Conditions for an energy difference from 2-RDM bounds: 6 electrons in 5 orbitals of the molecule C₂H₈N₂O (SMILES CNNOC)

The molecule C₂H₈N₂O (SMILES CNNOC, with its heavy atoms numbered from the left). Bond lengths in Å: O–C5 1.41; C5–H13 1.09. We keep 6 electrons in 5 atom-centred combinations of RHF/6-31G orbitals, and freeze the other 36. They are 1 = sp(O→C5), 2 = sp(C5→O), 3 = sp(C5→H13), 4 = s(H13), 5 = p(O).

H = Σ h_pq E_pq + ½ Σ (pq|rs)(E_pq E_rs − δ_qr E_ps), where E_pq = a_p†a_q + b_p†b_q, and a and b annihilate up and down electrons. Our bounds are for this finite model, defined by these rounded integrals, with h_pq = h_qp, (pq|rs) = (qp|rs) = (rs|pq) and all others zero. Repulsion integrals under 3 were replaced by their mean field. All energies are in millihartree.
h11 = −3620, h22 = −2743, h33 = −2573, h44 = −1959, h55 = −3072, h12 = −508, h13 = −9, h14 = −21, h15 = −22, h23 = −192, h24 = −62, h25 = −17, h34 = −401, h35 = −73, h45 = 5
(11|11) = 1058, (11|22) = 524, (11|33) = 388, (11|44) = 266, (11|55) = 782, (22|22) = 732, (22|33) = 632, (22|44) = 370, (22|55) = 410, (33|33) = 794, (33|44) = 491, (33|55) = 323, (44|44) = 823, (44|55) = 239, (55|55) = 782
(12|12) = 16, (13|13) = 3, (15|15) = 78, (23|23) = 66, (24|24) = 6, (25|25) = 6, (34|34) = 14
(11|12) = 11, (11|13) = −22, (11|14) = −4, (11|15) = 3, (11|23) = 31, (11|24) = 15, (11|34) = −8, (11|45) = 5, (22|12) = 27, (22|23) = 29, (22|24) = 16, (22|34) = −18, (33|12) = 3, (33|13) = 10, (33|15) = 6, (33|23) = 24, (33|24) = 4, (33|25) = 7, (33|34) = 4, (33|35) = −12, (44|13) = 7, (44|15) = 10, (44|23) = 19, (44|24) = −22, (44|25) = 9, (44|34) = 26, (44|35) = −5, (44|45) = 3, (55|12) = −3, (55|13) = −17, (55|14) = −3, (55|15) = 3, (55|23) = 22, (55|24) = 12, (55|34) = −5, (55|35) = −3, (55|45) = 5
(12|23) = 7, (12|35) = 3, (13|15) = 3, (13|23) = −3, (15|23) = 12, (15|25) = 8, (23|24) = −4, (23|25) = 6, (23|34) = 5, (24|34) = −3

Let Δ be the energy of the lowest doublet with 7 electrons less that of the lowest singlet with 6, which is the energy of attaching an electron within these orbitals. The difference of two lower bounds only estimates Δ. A rigorous window takes each lower bound against the other state's upper bound, so its width is the sum of the two gaps. Which conditions narrow it? The variational 2-RDM (two-electron reduced density matrix) lower bound, or bootstrap, is a semidefinite program. Its unknowns are the one- and two-body moments (expectation values), and it minimizes ⟨H⟩ under conditions that the true state meets. The moments that it finds, the minimizer, need not be those of any state. They can be taken real, and averaged over spin rotations. For an open shell, averaging over rotations makes the program smaller but the bound weaker. We start with the sum rules ⟨N⟩ = 6, ⟨E_pq N⟩ = 6⟨E_pq⟩ and ⟨S²⟩ = 0 for the singlet, or ⟨N⟩ = 7, ⟨E_pq N⟩ = 7⟨E_pq⟩ and ⟨S²⟩ = ¾ for the doublet, and with ⟨O†O⟩ ≥ 0 for every O that removes two electrons (the P condition), adds two (Q) or moves one (G). At each step we try further conditions, going on to larger ones, up to a limit, if none gains much. We shortlist them by their results, and from that list keep for both states the cheapest that narrows the window at least two thirds as much as the best. Where a cost differs between the states we give the larger.

For orbital 1, say, α1 = a1†a1, β1 = b1†b1, α1′ = 1 − α1, n1 = E11, m1 = 2 − n1, q1 = n1 − 1, S1 is its spin, and s1 projects on single occupation. Numbers are computed in floating point unless they are called proved. Proved bounds are rounded outwards. Unproved energies and gains can be off by 1 in their last digit, as we round them so that they add up. Working uses the printed numbers, an expectation value given without working uses the unrounded moments, and a 0 may be a small number rounded.

The upper bounds come from trial states. Their main configurations are given as the number of electrons in each orbital, with their weights rounded down.
With 6 electrons, the lowest singlet eigenvector is at −11765.581, with 11112 31.2%, 20112 20.2%, 11202 13.8%, 20202 9.9%, 11022 8.1%, 02112 5.7%.
With 7 electrons, the lowest doublet eigenvector is at −11234.503, with 21112 34.0%, 12112 23.3%, 21022 12.3%, 21202 11.1%, 12022 9.6%, 12202 6.9%.
They put Δ at 531.078.

Step 1. P, Q and G leave gaps of 0.965 and 1.452. So the difference of the two lower bounds has an error of −0.487, and the window on Δ has width 2.417.

We look at the singlet. We show a few of the moments, rounded, in units of 10⁻⁴. We mostly pick ones that differ a lot from the trial state's, or that a test below depends on.
moment | meaning | trial state | minimizer
S1·S3 | spin correlation of sp(O→C5) and sp(C5→H13) | −73 | −121
S1·S4 | spin correlation of sp(O→C5) and s(H13) | 66 | 117
S2·S3 | spin correlation of sp(C5→O) and sp(C5→H13) | 70 | 120
S2·S4 | spin correlation of sp(C5→O) and s(H13) | −71 | −120
S3·S4 | spin correlation of sp(C5→H13) and s(H13) | −4297 | −4311
E15² | a pair from p(O) to sp(O→C5) | −91 | −119
E32² | a pair from sp(C5→O) to sp(C5→H13) | −77 | −113
Against the trial state, the minimizer changes the terms of H that move no electrons by −1.55. Among the others, it saves most on moving a pair from sp(C5→O) to sp(C5→H13) (−0.23), then a pair from p(O) to sp(O→C5) (−0.22).

We look at the doublet.
moment | meaning | trial state | minimizer
q3 | excess electrons in sp(C5→H13) | −253 | −223
S2·S3 | spin correlation of sp(C5→O) and sp(C5→H13) | 167 | 262
S2·S4 | spin correlation of sp(C5→O) and s(H13) | −182 | −267
E21 | an electron from sp(O→C5) to sp(C5→O) | 4897 | 4907
E43m3 | an electron from sp(C5→H13) to s(H13), times holes in sp(C5→H13) | 5014 | 4987
Against the trial state, the minimizer changes the terms of H that move no electrons by −2.60. Among the others, it saves most on moving an electron from sp(O→C5) to sp(C5→O) (−1.15).

To find the numbered tests, we scan thousands of simple inequalities at the minimizer, and pick a few that it breaks, favouring short ones with a large estimated gain.

Erdahl's T1 condition is ⟨O†O + OO†⟩ ≥ 0 for any sum O of products of three annihilators. The three-body terms cancel.
(1) This tests the amplitude for moving an electron from sp(C5→H13) to s(H13) with the T1 operators u = a3a4b4, v = a3b3a4 and w = a2b2a3, writing (u,v) for ⟨u†v + vu†⟩.
(u,u) = ⟨α3α4β4 + α3′α4′β4′⟩ = ⟨1 − α3 − α4 − β4 + α3α4 + α3β4 + α4β4⟩ = 62
(v,v) = ⟨α3β3α4 + α3′β3′α4′⟩ = ⟨1 − α3 − β3 − α4 + α3β3 + α3α4 + β3α4⟩ = 79
(w,w) = ⟨α2β2α3 + α2′β2′α3′⟩ = ⟨1 − α2 − β2 − α3 + α2β2 + α2α3 + β2α3⟩ = 1877
(u,v) = ⟨b4†b3 − b4†b3α3 − b4†b3α4⟩ = −72
(u,w) = ⟨a4†b4†b2a2⟩ = −53
(v,w) = ⟨−a4†b3†b2a2⟩ = −62
For O = 17u + 15v + w, (O,O) = 289(62) + 225(79) + 1877 + 510(−72) + 34(−53) + 30(−62) = −2812, which is impossible. The trial state gives 2329.

(2) X = q3 + q4, the electrons in sp(C5→H13) and s(H13) less 2, takes integer values, so X² ≥ X.
⟨X⟩ = ⟨q3 + q4⟩ = −223 + 524 = 301
⟨X²⟩ = ⟨2 − s3 − s4 + 2 q3q4⟩ = 20000 − 5860 − 5894 + 2(−3981) = 284
⟨½X(X − 1)⟩ = ½(284) − ½(301) = −8.5, which is impossible. The trial state gives 8.2. Mixing in 8.5/16.7 ≈ 51% of the trial state would repair it, so alone it can close at most that much of the gap.

T2 is like T1, but for products of a creator followed by two annihilators. Braces limit O to some orbitals. Three sets in braces give the orbitals for each of O's three factors. Doublet or quartet limits O to that spin. We can ask that a few orbitals have a positive reduced density matrix, with only the electron numbers and spins that the other orbitals can complete. Its higher moments are new unknowns, shared with any other condition on those orbitals.
A condition's cost is its number of Lagrange multipliers: one for an equation or inequality, and r(r + 1)/2 for each spin block with r rows, which makes 1000 for P, Q and G. Its gain is the rise in the bound when we add it and solve again.
To search for good orbitals for a type of condition, we estimate the gains of many choices for one state, solve with up to three of the most promising, and list the best for that state. Other candidates may just take the orbitals of a numbered test. In all we solve with 25 conditions, and list 11. From a long list like this one we also drop some at random, but never the best of all for that state.
condition | cost | singlet's gain | doublet's gain | error | width
(2) alone | 1 | 0.000 | 0.069 | −0.418 | 2.348
T1 on {1,2} | 3 | 0.000 | 0.010 | −0.477 | 2.407
density matrix of {1,2} | 15 | 0.006 | 0.066 | −0.427 | 2.345
T1 on {2,3,4} | 37 | 0.000 | 0.056 | −0.431 | 2.361
doublet T1 on {1}{2,4}{1,2,3,4} | 55 | 0.049 | 0.114 | −0.422 | 2.254
(1) for every choice of orbitals | 60 | 0.000 | 0.022 | −0.465 | 2.395
T1 on {1,3}{2,4}{1,2,3,4} | 146 | 0.477 | 0.145 | −0.819 | 1.795
T1 on {1,2,3,4} | 220 | 0.530 | 0.166 | −0.851 | 1.721
quartet T2 on {1,2,4,5}†{1,3,4}{2,3,4} | 300 | 0.549 | 0.214 | −0.822 | 1.654
T2 on {3,4,5}†{1,2}{3,4} | 378 | 0.238 | 0.183 | −0.542 | 1.996
T1 on {3,5}{1,2,4}{1,2,3,4} | 423 | 0.516 | 0.589 | −0.414 | 1.312
We keep quartet T2 on {1,2,4,5}†{1,3,4}{2,3,4}, and the gaps become 0.416 and 1.238. The window is narrower, but the two errors cancel less well than before.

Step 2. The doublet has the larger gap.
moment | meaning | trial state | minimizer
s2 | sp(C5→O) singly occupied | 5934 | 5952
q1q2 | excess electrons in sp(O→C5) times excess electrons in sp(C5→O) | 4 | −16
S2·S3 | spin correlation of sp(C5→O) and sp(C5→H13) | 167 | 260
S2·S4 | spin correlation of sp(C5→O) and s(H13) | −182 | −275
E21 | an electron from sp(O→C5) to sp(C5→O) | 4897 | 4905

The negative eigenvalues of the whole T1 matrix, over spin orbitals, add up to −63 in those units, with most weight on products of the orbitals 234 (20%), 122 (16%), 344 (13%) and 112 (11%). Those of T2 add up to −282, led by 2†34 (8%), 3†23 (7%), 1†34 (7%) and 4†24 (7%).

(3) This tests the amplitude for moving an electron from sp(O→C5) to sp(C5→O) with the T1 operators u = a1a2b2, v = a1b1a2 and w = a1a2b4.
(u,u) = ⟨α1α2β2 + α1′α2′β2′⟩ = ⟨1 − α1 − α2 − β2 + α1α2 + α1β2 + α2β2⟩ = 2016
(v,v) = ⟨α1β1α2 + α1′β1′α2′⟩ = ⟨1 − α1 − β1 − α2 + α1β1 + α1α2 + β1α2⟩ = 2956
(w,w) = ⟨α1α2β4 + α1′α2′β4′⟩ = ⟨1 − α1 − α2 − β4 + α1α2 + α1β4 + α2β4⟩ = 2752
(u,v) = ⟨b2†b1 − b2†b1α1 − b2†b1α2⟩ = −2443
(u,w) = ⟨−b4†b2 + b4†b2α1 + b4†b2α2⟩ = −117
(v,w) = ⟨b4†b1 − b4†b1α1 − b4†b1α2⟩ = −3
For O = 18u + 15v + w, (O,O) = 324(2016) + 225(2956) + 2752 + 540(−2443) + 36(−117) + 30(−3) = −2486, which is impossible. The trial state gives 4604.

(4) X = q1 + q2, the electrons in sp(O→C5) and sp(C5→O) less 2, takes integer values, so X² ≥ X.
⟨X⟩ = ⟨q1 + q2⟩ = 5927 + 4033 = 9960
⟨X²⟩ = ⟨2 − s1 − s2 + 2 q1q2⟩ = 20000 − 4071 − 5952 + 2(−16) = 9945
⟨½X(X − 1)⟩ = ½(9945) − ½(9960) = −7.5, which is impossible. The trial state gives 7.7. So alone it can close at most 7.5/15.2 ≈ 49% of the gap.

We solve with 14 conditions, and list 8.
condition | cost | singlet's gain | doublet's gain | error | width
(4) alone | 1 | 0.000 | 0.051 | −0.771 | 1.603
(4) for every choice of orbitals | 10 | 0.000 | 0.051 | −0.771 | 1.603
T1 on {1}{1,2}{2,4} | 16 | 0.000 | 0.067 | −0.755 | 1.587
(3) for every choice of orbitals | 60 | 0.000 | 0.034 | −0.788 | 1.620
density matrix of {2,3,4} | 91 | 0.136 | 0.750 | −0.208 | 0.768
T1 on {1,2,3,4} | 220 | 0.089 | 0.135 | −0.776 | 1.430
T2 on {3,4}†{3,4}{1,2,3} | 308 | 0.016 | 0.172 | −0.666 | 1.466
T1 on {2,4,5}{2,4,5}{1,3,4,5} | 379 | 0.214 | 0.000 | −1.036 | 1.440
We keep the density matrix of {2,3,4}, and the gaps become 0.280 and 0.488.

Step 3. The doublet has the larger gap.
moment | meaning | trial state | minimizer
S1·S3 | spin correlation of sp(O→C5) and sp(C5→H13) | 62 | 88
S1·S4 | spin correlation of sp(O→C5) and s(H13) | −73 | −102
S2·S3 | spin correlation of sp(C5→O) and sp(C5→H13) | 167 | 189
E31 | an electron from sp(O→C5) to sp(C5→H13) | 363 | 376
E35 | an electron from p(O) to sp(C5→H13) | 1559 | 1574

T2′ extends T2 by letting each of its two squares add its own single annihilators, on any of the same orbitals, to O.
We solve with 14 conditions, and list 7.
condition | cost | singlet's gain | doublet's gain | error | width
T1 on {3,4}{2,3,4}{3,4,5} | 115 | 0.012 | 0.014 | −0.206 | 0.742
doublet T1 on {2,3}{2,4}{3,4,5} | 120 | 0.000 | 0.023 | −0.185 | 0.745
T1 on {2,3,4,5} | 220 | 0.046 | 0.028 | −0.226 | 0.694
T1 on {2,3,4}{2,3,4}{1,3,4,5} | 379 | 0.109 | 0.035 | −0.282 | 0.624
density matrix of {1,2,3,4} | 475 | 0.259 | 0.478 | +0.011 | 0.031
T2′ on {1,2,3,5}†{2,3}{3,4} | 819 | 0.000 | 0.220 | +0.012 | 0.548
all of T1 | 875 | 0.217 | 0.101 | −0.324 | 0.450
We keep the density matrix of {1,2,3,4}, and the gaps become 0.021 and 0.010.

For comparison, P, Q and G would leave 0.070 and 0.635 with all of T1 at a cost of 875, or 0.001 and 0.002 with all of T2′ at a cost of 10455.

For the member of the multiplet with Sz = S, which S₊ annihilates, instead of the average over rotations, P, Q and G alone would cost 2795 and leave an energy gap of 0.045 for the doublet.

For the conditions that we kept, the Lagrange multipliers write H as a constant plus terms with nonnegative expectation values (a sum-of-squares certificate, too long to print). Rounding them and the trial states, checking in exact arithmetic and rounding the result outwards proves −11765.602 ≤ E(singlet) ≤ −11765.581 and −11234.513 ≤ E(doublet) ≤ −11234.502.
So 531.068 ≤ Δ ≤ 531.100.